Searching for the best lower bound from a fixed number of operators: 7 electrons in 6 orbitals of the methyleneamidogen radical with its C–H4 bond stretched to 1.30 Å

The methyleneamidogen radical (CH₂N, SMILES C=[N]), with its C–H4 bond stretched from 1.10 to 1.30 Å. It lies in the xy plane. Bond lengths in Å: C–N 1.21. We keep 7 electrons in 6 localized ROHF/cc-pVDZ orbitals of the doublet, and freeze the other 8. Filled in the mean field: 1 = sp(N), 2 = σ(C–H4), 3 = πz(C–N). Half filled: 4 = p(N). Empty: 5 = πz*(C–N), 6 = σ*(C–H4).

Let a_p and b_p remove an up and a down electron from orbital p, and E_pq = a_p†a_q + b_p†b_q. Then H = Σ h_pq E_pq + ½ Σ (pq|rs) (E_pq E_rs − δ_qr E_ps) is defined by these rounded integrals, with h_pq = h_qp and (pq|rs) = (qp|rs) = (rs|pq). Any others are set to zero. That can drop small repulsion integrals, apart from their mean field, which we add to h. With that and the rounding, this H is only a model of the active space. Energies are in millihartree.
h11 = −3406, h22 = −2797, h33 = −3088, h44 = −3113, h55 = −2800, h66 = −2157, h12 = 35, h14 = −18, h16 = −22, h24 = −239, h26 = −279, h35 = 304, h46 = 189
(11|11) = 767, (11|22) = 260, (11|33) = 476, (11|44) = 593, (11|55) = 491, (11|66) = 277, (22|22) = 611, (22|33) = 364, (22|44) = 324, (22|55) = 399, (22|66) = 576, (33|33) = 516, (33|44) = 480, (33|55) = 515, (33|66) = 372, (44|44) = 609, (44|55) = 480, (44|66) = 335, (55|55) = 547, (55|66) = 410, (66|66) = 588
(12|12) = 3, (13|13) = 42, (14|14) = 82, (15|15) = 57, (16|16) = 10, (23|23) = 15, (24|24) = 36, (25|25) = 23, (26|26) = 145, (34|34) = 18, (35|35) = 152, (36|36) = 11, (45|45) = 16, (46|46) = 39, (56|56) = 19
(11|14) = 2, (11|16) = 21, (11|24) = 76, (11|26) = 28, (11|35) = −174, (11|46) = −96, (22|12) = −4, (22|14) = 7, (22|16) = −13, (22|24) = −57, (22|26) = 28, (22|35) = 84, (22|46) = 46, (33|12) = −5, (33|16) = 5, (33|24) = 46, (33|26) = 77, (33|35) = −41, (33|46) = −43, (44|12) = −3, (44|14) = 2, (44|16) = 10, (44|24) = 71, (44|26) = 29, (44|35) = −121, (44|46) = −79, (55|12) = −5, (55|16) = 6, (55|24) = 38, (55|26) = 94, (55|35) = −21, (55|46) = −43, (66|12) = −4, (66|14) = 4, (66|16) = −10, (66|24) = −49, (66|26) = 20, (66|35) = 79, (66|46) = 46
(12|14) = 12, (12|16) = −3, (12|26) = −6, (12|35) = −2, (13|15) = −46, (14|16) = −24, (14|24) = −3, (15|23) = −3, (15|25) = −7, (15|36) = −3, (15|56) = −3, (16|24) = 5, (16|35) = −8, (16|46) = −5, (23|25) = 16, (23|34) = 5, (23|36) = 10, (23|45) = −4, (23|56) = 15, (24|26) = 29, (24|35) = −36, (24|46) = −32, (25|34) = −2, (25|36) = 13, (25|45) = 2, (25|56) = 18, (26|35) = 43, (26|46) = −32, (34|36) = −2, (34|45) = −15, (34|56) = 5, (35|46) = 43, (36|45) = 3, (36|56) = 12, (45|56) = −4

E₀ is the lowest energy of this finite-basis H for 7 electrons with total spin 1/2. ⟨H⟩ is linear in the moments γ_pq = ⟨E_pq⟩ and Γ(pq|rs) = ⟨E_pq E_rs⟩ − δ_qr γ_ps, the spin-free one- and two-electron reduced density matrices (RDMs). As H is real, we can take the state to be real, with γ_pq = γ_qp and Γ(pq|rs) = Γ(rs|pq) = Γ(qp|sr). Minimizing ⟨H⟩ over all values of the moments that meet a chosen set of necessary conditions is a semidefinite program, and gives a lower bound (the variational 2-RDM method, or bootstrap).

Our operators are the excitations E_pq, the triplet excitations M_pq = √6 b_p†a_q, the singlet pairs S_pq = b_q a_p + b_p a_q, the triplet pairs T_pq = √6 a_q a_p, the hole pairs S† and T†, and c_p = √2 a_p and c†. The square roots only clear fractions. Averaging a state over all directions of its spin leaves γ and Γ unchanged, so we always do so, for trial states too. Then γ and Γ determine the averages of our operators' products. Normal ordering gives
⟨E_pq†E_rs⟩ = δ_pr γ_qs + Γ(qp|rs)
⟨M_pq†M_rs⟩ = 3δ_pr γ_qs − Γ(qp|rs) − 2Γ(qs|rp)
⟨S_pq†S_rs⟩ = Γ(pr|qs) + Γ(ps|qr)
For holes, add 2δ_pq w_rs + 2δ_rs w_pq − δ_ps w_rq − δ_rq w_ps to each Γ(pq|rs), where w = δ − γ.

The N-representability conditions that we impose are:
- Sum rules, two for the number of electrons and one for the total spin: Σ γ_pp = 7, Σ_r Γ(pq|rr) = 6γ_pq and Σ Γ(pq|qp) = −12.
- Box bounds: 0 ≤ γ_pp ≤ 2, 0 ≤ Γ(pp|qq) ≤ 4, and any other γ is within ±1 and Γ within ±2.
- ⟨A†A⟩ ≥ 0 for each single operator A above.
- The square O†O has ⟨O†O⟩ ≥ 0 for every real combination O of the operators in a chosen basis, so that their moment matrix ⟨A†B⟩ is positive semidefinite. It has a block for each type of operator, and the constant 1 counts as type E. Complete blocks give the P (S, T), Q (S†, T†) and G (E, M) conditions.

This H is small enough to diagonalize, so we do that first. To make a trial state, we take the main kets of the exact lowest state, and optimize and round their amplitudes. This trial state, which we don't normalize, gives an upper bound. In its kets, pq creates the singlet pair a_p†b_q† + a_q†b_p†, pp creates a_p†b_p†, and a lone p creates a_p†.
ψ = 100|11 22 33 4⟩ − 18|11 22 55 4⟩ − 11|11 33 66 4⟩ − 6|11 22 45 3⟩ − 6|11 33 46 2⟩ − 4|22 33 55 4⟩ + 3|11 22 33 6⟩ − 3|11 22 35 6⟩ + 3|11 23 56 4⟩ − 3|11 26 33 4⟩ − 3|11 33 44 2⟩ + 3|11 33 44 6⟩ − 3|11 33 66 2⟩ − 3|11 35 44 2⟩ − 2|11 22 35 4⟩ + 2|11 55 66 4⟩ − 2|22 33 44 6⟩
Its energy is U ≈ −12922.611, and its correlation energy, counted from its first ket, is 60. The orbitals hold 2.00, 1.96, 1.93, 1.00, 0.08 and 0.04 electrons, each rounded separately. By the gap we mean U minus the lower bound, and by a gain or loss a rise or fall of the lower bound. We also solve with complete blocks beforehand, and use that bound and E₀ to judge our progress and decide when to stop.

We start with the operators that act only within orbitals {1, 4} or {2, 3, 5, 6}:
Complete blocks: c, c†
Block E: all but E12, E13, E15, E16, E21, E24, E31, E34, E42, E43, E45, E46, E51, E54, E61 and E64
Block M: all but M12, M13, M15, M16, M21, M24, M31, M34, M42, M43, M45, M46, M51, M54, M61 and M64
Block S: all but S12, S13, S15, S16, S24, S34, S45 and S46
Block S†: all but S12†, S13†, S15†, S16†, S24†, S34†, S45† and S46†
Block T: T14, T23, T25, T26, T35, T36, T56
Block T†: T14†, T23†, T25†, T26†, T35†, T36†, T56†
The bound is then −17228.

We may add 11 operators, and want the smallest gap. We first choose them greedily. At each step we look for single operators or small groups that would rule out the current minimizer, and shortlist them, mainly by cheap estimates that use ψ. We try each candidate by solving again, and keep the one that raises the bound most per operator. Those that we show or work through are picked afterwards: the winner, and a sample that favours large gains and violations. Choices are made before rounding, and ties or very near ties are broken arbitrarily. Gains, losses and computed bounds follow from the rounded gaps, so a very small gain or loss shows as zero. Moments, matrix entries, weights and other diagnostics are each rounded from unrounded values, so they can disagree in the last digits, or show as zero when small. Numbers are computed in floating point unless they are called proved. Proved bounds are rounded outwards, and the windows between them come from the printed numbers, as do percentages. By the minimizer we mean the optimal moments, taken near their analytic centre if they aren't unique.

The dual solution is a certificate: it writes ⟨H⟩ as the bound plus nonnegative terms, such as weighted squares. A term's slack is its value in ψ, so the slacks add up to the gap and show where the bound, or ψ, falls short. In a tight certificate, an operator's square can therefore have a large weight only if the operator nearly annihilates ψ. A certificate's split into squares isn't unique, so squares that we quote in different places can come from different splits.

Step 1. The gap is 4305. We try 29 candidates, and show 9.
(a) The minimizer has Γ(24|26) = −2 (−0.02 in ψ; coefficient 58 in ⟨H⟩, counting every term with this moment), Γ(24|35) = 2 (0.06 in ψ; coefficient −72 in ⟨H⟩), γ22 = 1.91, γ55 = 0.10, γ66 = 0.09, Γ(24|42) = −1.00, Γ(26|53) = 0.04, Γ(26|62) = −0.02 and Γ(35|53) = 0.00. For O = E42 + 0.8 E26 − 0.8 E35,
⟨O†O⟩ = [γ22 + Γ(24|42)] + 0.64[γ66 + Γ(26|62)] + 0.64[γ55 + Γ(35|53)] + 1.6Γ(24|26) − 1.6Γ(24|35) − 1.28Γ(26|53) = 0.91 + 0.04 + 0.06 − 3.20 − 3.20 − 0.05 = −5.44, against 0.90 in ψ.
Adding E42 would constrain Γ(22|24), Γ(24|66), Γ(11|24), Γ(24|53) and 8 more, whose box-bound terms have slack 381 + 353 + 150 + 145 + 552 = 1581. It gains 1402.
(b) The minimizer has Γ(44|46) = 2 (0.00 in ψ; coefficient −158 in ⟨H⟩) and Γ(22|46) = −2 (0.06 in ψ; coefficient 92 in ⟨H⟩). For A = E46, B = E44 and C = E22,
⟨A†A⟩ = γ66 + Γ(46|64) = 0
⟨A†B⟩ = γ46 + Γ(44|46) = 2.31, ⟨B†B⟩ = γ44 + Γ(44|44) = 1.03
⟨A†C⟩ = Γ(22|46) = −2, ⟨B†C⟩ = Γ(22|44) = 1.93, ⟨C†C⟩ = γ22 + Γ(22|22) = 3.80
So O = A − 0.8B + 0.5C has ⟨O†O⟩ = −5.6, against 0.08 in ψ.
Adding E46 would constrain Γ(22|46), Γ(46|66), Γ(11|46), Γ(35|64) and 4 more, whose box-bound terms have slack 367 + 357 + 205 + 173 + 565 = 1667. It gains 1659.
Gains from other candidates: E24 → 1518; M21 → 349; M24 → 1265; M24, M46 and M64 → 2471; M46 → 1376; M64 → 1117; S46 → 995.
We keep E46, which moves an electron from σ*(C–H4) to p(N). Since E46 takes an electron from the nearly empty σ*(C–H4), it nearly annihilates ψ, and its square averages to only 0.025 there. The new certificate has E46 in the square of E46 + 0.87 E22 + 0.26 E35 − 2.49 + …, with weight 162, and its cross terms with E46 supply all of the coefficient 86 of Γ(35|64) in ⟨H⟩.

Step 2. The gap is 2646. We try 29 candidates, and show 9.
Slack in each block or other part of the certificate, leaving out any that rounds to zero: box bounds 2590, single operators 6, E 34, M 10, S 1, S† 3, c† 2.
(a) The minimizer has Γ(15|52) = 2 (0.00 in ψ; coefficient −14 in ⟨H⟩), Γ(12|55) = 2 (0.00 in ψ; coefficient −10 in ⟨H⟩), γ22 = 1.92, γ55 = 0.08, Γ(11|22) = 3.82, Γ(12|21) = −1.91 and Γ(55|55) = 0.07. For O = M12 + M55,
⟨O†O⟩ = [3γ22 − 2Γ(11|22) − Γ(12|21)] + [3γ55 − 3Γ(55|55)] − 2[Γ(12|55) + 2Γ(15|52)] = 0.03 + 0.03 − 12.00 = −11.94, against less than 0.1 in ψ.
Adding M12 would constrain Γ(11|24), Γ(16|22), Γ(12|14), Γ(12|41) and 11 more, whose box-bound terms have slack 150 + 72 + 48 + 47 + 144 = 461. It gains 346.
(b) The minimizer has Γ(23|34) = −2 (−0.03 in ψ; coefficient 10 in ⟨H⟩) and Γ(12|41) = −2 (−0.04 in ψ; coefficient 24 in ⟨H⟩). For A = M24, B = M11 and C = M33,
⟨A†A⟩ = 3γ44 − 2Γ(22|44) − Γ(24|42) = 0.16
⟨A†B⟩ = −Γ(11|24) − 2Γ(12|41) = 6, ⟨B†B⟩ = 3γ11 − 3Γ(11|11) = 0.00
⟨A†C⟩ = −2Γ(23|34) − Γ(24|33) = 6, ⟨B†C⟩ = −Γ(11|33) − 2Γ(13|31) = 0.00, ⟨C†C⟩ = 3γ33 − 3Γ(33|33) = 0.04
So O = A − 0.7B − 0.7C has ⟨O†O⟩ = −17, against 0.1 in ψ.
Adding M24 would constrain Γ(22|24), Γ(24|66), Γ(11|24), Γ(24|53) and 14 more, whose box-bound terms have slack 381 + 353 + 150 + 145 + 655 = 1684. It gains 926.
(c) The minimizer has Γ(24|53) = 2 (−0.01 in ψ; coefficient −72 in ⟨H⟩) and Γ(24|62) = −2 (−0.03 in ψ; coefficient 58 in ⟨H⟩). For A = E24, B = E26 and C = E35,
⟨A†A⟩ = γ44 + Γ(24|42) = 0
⟨A†B⟩ = γ46 + Γ(24|62) = −2.05, ⟨B†B⟩ = γ66 + Γ(26|62) = 0.07
⟨A†C⟩ = Γ(24|53) = 2, ⟨B†C⟩ = Γ(26|53) = 0.07, ⟨C†C⟩ = γ55 + Γ(35|53) = 0.08
So O = A + 0.7B − 0.7C has ⟨O†O⟩ = −5.7, against 0.08 in ψ.
Adding E24 would constrain Γ(22|24), Γ(24|66), Γ(11|24), Γ(24|53) and 8 more, whose box-bound terms have slack 381 + 353 + 150 + 145 + 552 = 1581. It gains 1574.
Gains from other candidates: E16 → 462; M21 → 350; M34 → 181; S24 → 533; S16† → 244; S24† → 696.
We keep E24, which moves an electron from p(N) to σ(C–H4). Since E24 puts an electron into the nearly full σ(C–H4), it nearly annihilates ψ, and its square averages to only 0.025 there. The new certificate has E24 in the square of E22 + 0.94 E66 − 0.79 E24 + 0.27 E35 − 2.63 + …, with weight 168, and its cross terms with E24 supply all of the coefficient −72 of Γ(24|53) in ⟨H⟩.

In tables, O combines the new operators, and perhaps some already in the basis, so that its square has a negative average at the minimizer.

Step 3. The gap is 1072. We try 29 candidates, and show 10.
Terms with most slack, taking at most one from each block: 48(2 − Γ(14|61)) has 98; 48(2 − Γ(14|16)) has 95.
The off-diagonal moments that lower the minimizer's energy most, relative to ψ, are Γ(14|61) = 2 (−0.03 in ψ; coefficient −48 in ⟨H⟩), Γ(14|16) = 2 (0.02 in ψ; coefficient −48 in ⟨H⟩), Γ(11|16) = −2 (0.00 in ψ; coefficient 42 in ⟨H⟩) and Γ(11|46) = 0.45 (0.07 in ψ; coefficient −192 in ⟨H⟩).
The minimizer has Γ(12|62) = 2 (0.00 in ψ; coefficient −12 in ⟨H⟩). For A = S16† and B = S22†,
⟨A†A⟩ = 2 − γ11 − γ66 + Γ(11|66) + Γ(16|61) = 0
⟨A†B⟩ = 2Γ(12|62) = 4, ⟨B†B⟩ = 4 − 4γ22 + 2Γ(22|22) = 0.08
So O = A − B has ⟨O†O⟩ = −7.9, against 0.05 in ψ.
Adding S16† would constrain Γ(14|61), Γ(11|16), Γ(16|66), Γ(12|62) and 2 more, whose box-bound terms have slack 98 + 64 + 60 + 24 + 24 = 270. It gains 249.
Other candidates:
add | O | ⟨O†O⟩ | in ψ | gain
E16 | E16 − 0.8 E14 + 0.6 E55 | −5.9 | 0.05 | 469
E34, E45, E54 | E36 − E56 − 0.9 E34 + 0.8 E45 + 0.7 E54 | −20 | 0.4 | 220
E61 | E61 − 0.8 E14 − 0.8 E22 + 0.7 E11 | −7.2 | 2.0 | 400
M12 | M12 + M55 | −12 | <0.1 | 245
M15 | M15 + M25 | −12 | <0.1 | 94
M16 | M16 + M66 | −12 | <0.1 | 362
M21 | M21 + M26 | −13 | 0.2 | 215
M61 | M61 + M66 + 0.9 M14 | −18 | 5.8 | 263
S16 | S16 − S66 | −7.8 | 0.09 | 222
We keep E16, which moves an electron from σ*(C–H4) to sp(N).

Steps 4 to 11, showing only what we keep:
step | gap | add | O | ⟨O†O⟩ | in ψ | gain
4 | 603 | E12 | E12 + 0.8 E14 − 0.7 E26 | −6.4 | 0.02 | 192
5 | 411 | E15 | E15 − 0.7 E32 − 0.7 E56 | −5.6 | 0.02 | 125
6 | 286.1 | M34 | M25 + M34 | −12 | 0.1 | 120.5
7 | 165.6 | E45 | E25 + E45 | −4.0 | 0.04 | 89.2
8 | 76.4 | E64 | E35 − 0.6 E24 + 0.5 E64 | −0.35 | 0.23 | 15.6
9 | 60.8 | E42 | E26 − 0.7 E35 + 0.4 E42 | −0.21 | 0.15 | 14.5
10 | 46.3 | E34 | E34 − 0.4 E52 | −0.31 | 0.36 | 7.2
11 | 39.1 | E21 | E21 − E26 | −0.27 | 0.064 | 6.3

With 11 operators added, the bound is −12955.4 and the gap is 32.8.

Later choices can make earlier ones redundant, so we next try swaps. We take out each of the added operators in turn, try up to 20 likely others in its place, and list the best of them. For up to seven rounds we make the best swap, unless it gains very little. After the first round, a table may show only the best swap and a random sample of the others.

Swap 1. The gap is 32.8.
Slack by part: single operators 0.8, E 20.8, M 6.8, S 0.9, S† 3.2, T† 0.3.
Off the diagonal, the energy is lowered most by Γ(11|46) = 0.22 (0.07 in ψ; coefficient −192 in ⟨H⟩), γ24 = 0.066 (0.036 in ψ; coefficient −478 in ⟨H⟩) and Γ(33|46) = 0.18 (0.07 in ψ; coefficient −86 in ⟨H⟩).
take out | gap without it | put in | gap then
E12 | 37.9 | S46† | 33.4
E15 | 158.3 | E51 | 55.9
E16 | 514 | M16 | 89.4
E21 | 39.1 | S46† | 32.9
E24 | 188.5 | M24 | 109.4
E34 | 40.4 | E43 | 33.2
E42 | 52.0 | S46† | 40.4
E45 | 108.7 | E54 | 34.5
E46 | 197.6 | S46 | 104.2
E64 | 55.6 | M64 | 47.0
M34 | 33.2 | S46† | 28.92
Without M34, the minimizer has Γ(14|16) = 0.14 (0.02 in ψ; coefficient −48 in ⟨H⟩) and γ46 = 0.10 (0.03 in ψ; coefficient 378 in ⟨H⟩). For A = S11†, B = S44† and C = S46†,
⟨A†A⟩ = 4 − 4γ11 + 2Γ(11|11) = 0.04
⟨A†B⟩ = 2Γ(14|14) = 0.00, ⟨B†B⟩ = 4 − 4γ44 + 2Γ(44|44) = 0.00
⟨A†C⟩ = 2Γ(14|16) = 0.29, ⟨B†C⟩ = −2γ46 + 2Γ(44|46) = −0.18, ⟨C†C⟩ = 2 − γ44 − γ66 + Γ(44|66) + Γ(46|64) = 1.02
So O = A − 0.9B − 0.4C has ⟨O†O⟩ = −0.16, against 0.11 in ψ.
We swap M34 for S46†.

Swap 2. The gap is 28.92.
Terms with most slack: the square of M26 + 0.98 M35 + 0.72 M11 + 0.7 M66 + … with weight 28 has 5; the square of E22 + 0.98 E66 + 0.54 E35 − 2.77 + … with weight 272 has 5; the square of S11† + 0.25 S22† + 0.16 S44† + 0.12 S55† + … with weight 108 has 2.0.
take out | gap without it | put in | gap then
E12 | 34.0 | M12 | 30.5
E15 | 154.8 | E51 | 52.2
E16 | 401 | M16 | 81.2
E21 | 33.7 | M21 | 30.3
E24 | 187.0 | M24 | 108.0
E34 | 113.0 | E43 | 30.8
E42 | 40.6 | E54 | 38.1
E45 | 106.5 | E54 | 30.0
E46 | 201.9 | M46 | 120.6
E64 | 51.1 | M64 | 43.3
S46† | 33.2 | E54 | 30.9
These swaps would gain very little, if anything, so we stop.

A greedy search favours the blocks that it has already opened. So for each block that lacks more than 6 operators at the start, we also try filling it first, and using the others only once it stops gaining. In both stages we undo any last steps that gain little per operator. These are the operators picked, with the gap after each:
Block E first: E46 → 2646; E24 → 1072; E16 → 603; E12 → 411; E15 → 286.1; E34 → 173.7; E45 → 69.8; E64 → 56.1; E42 → 39.5; E21 → 33.2; E54 → 30.9.
Block M first: M46 → 2929; M24 → 1889; M16 → 1444; M12 → 1087; M34 → 815; M45 → 573; M15 → 492; M13 → 409; M42 → 336; M64 → 282.1; M54 → 255.2.
Block S first: S46 → 3310; S24 → 2516; S16 → 2179; S12 → 2014; S34 → 1922; S45 → 1840; S13 → 1802; E24 → 805; E46 → 338; E16 → 211.2; E15 → 143.3.
Block S† first: S24† → 3340; S46† → 2500; S16† → 2144; S12† → 1926; S34† → 1831; S45† → 1760; S13† → 1720; E46 → 768; E24 → 262.3; E16 → 152.1; E15 → 84.0.
Block T first: we find no operator or small group in it that is worth adding.
Block T† first: we find no operator or small group in it that is worth adding.
We also try a beam search, with a tighter shortlist. It extends each basis by only its most promising candidates, and keeps the best four such bases of each size, counting those with equal gaps as one. It picks these, with the gap after each: E46 → 2646; E24 → 1072; E16 → 603; E12 → 411; E15 → 286.1; E34 → 173.7; E45 → 69.8; E64 → 56.1; E42 → 39.5; E21 → 33.2; S46† → 28.92.

We can also work downwards, by completing blocks and then repeatedly dropping the new operators that the certificate needs least, until few enough are left:
blocks completed | new operators | gap with them all | left after pruning | gap
E | 16 | 26.82 | E13, E15, E16, E21, E24, E42, E43, E45, E46, E51, E64 | 39.1
all | 64 | 16.02 | E16, E24, E42, E43, E45, E46, E64, M15, S13†, S15†, S34† | 233.4
We also try completing block M, but even that doesn't beat the greedy choice, so we don't prune it.

The best choice that we kept is E12, E15, E16, E21, E24, E34, E42, E45, E46, E64 and S46†, with a gap of 28.92 against the greedy 32.8. It has 10 operators in common with the greedy choice.

Completing every block, which gives all of P, Q and G, would leave a gap of 16.02. Adding the T1 and T2 conditions as well, ⟨O†O + OO†⟩ ≥ 0 for every cubic O, would leave 4.39.

The sum-of-squares certificate for the conditions that we chose, rounded to rational numbers and verified in exact arithmetic, proves E₀ ≥ −12951.54. These are some of its main squares:
weight | operator | slack
330 | E66 + 0.99 E22 + 0.48 E35 − 2.42 + … | 4.2
290 | E26 − 0.21 E46 + 0.18 E24 + 0.14 E62 + … | 1.8
139 | E35 + 0.19 E55 + 0.17 E33 − 0.6 + … | 2.1
73 | E33 + 0.92 E55 + 0.45 E46 − 2.05 + … | 1.0
59 | M26 + 0.67 M66 + 0.67 M22 + 0.13 M44 + … | 3.2
24 | M35 − 0.48 M55 − 0.23 M33 + 0.2 M44 + … | 1.9
The sum E22 + E66 counts the electrons in σ(C–H4) and σ*(C–H4) together, and that number fluctuates much less than its parts: its variance is 0.0071 in ψ, against 0.061 for E66 alone.
To see why E26 and E62 go together, note that E26|11 33 66 4⟩ = E62|11 22 33 4⟩. These kets have amplitudes −11 and 100 in ψ, so they cancel in E26 + 0.11 E62. Its square averages to 0.0036 in ψ, against 0.027 for E26 alone.
The sum E33 + E55 counts the electrons in πz(C–N) and πz*(C–N) together, and that number fluctuates much less than its parts: its variance is 0.0060 in ψ, against 0.13 for E55 alone.

With the trial state, we have proved −12951.54 ≤ E₀ ≤ −12922.61, a window of 28.93, or 48% of ψ's correlation energy. Our earlier diagonalization gave E₀ ≈ −12924.70, so the lower bound is off by 26.84 and the upper by 2.09.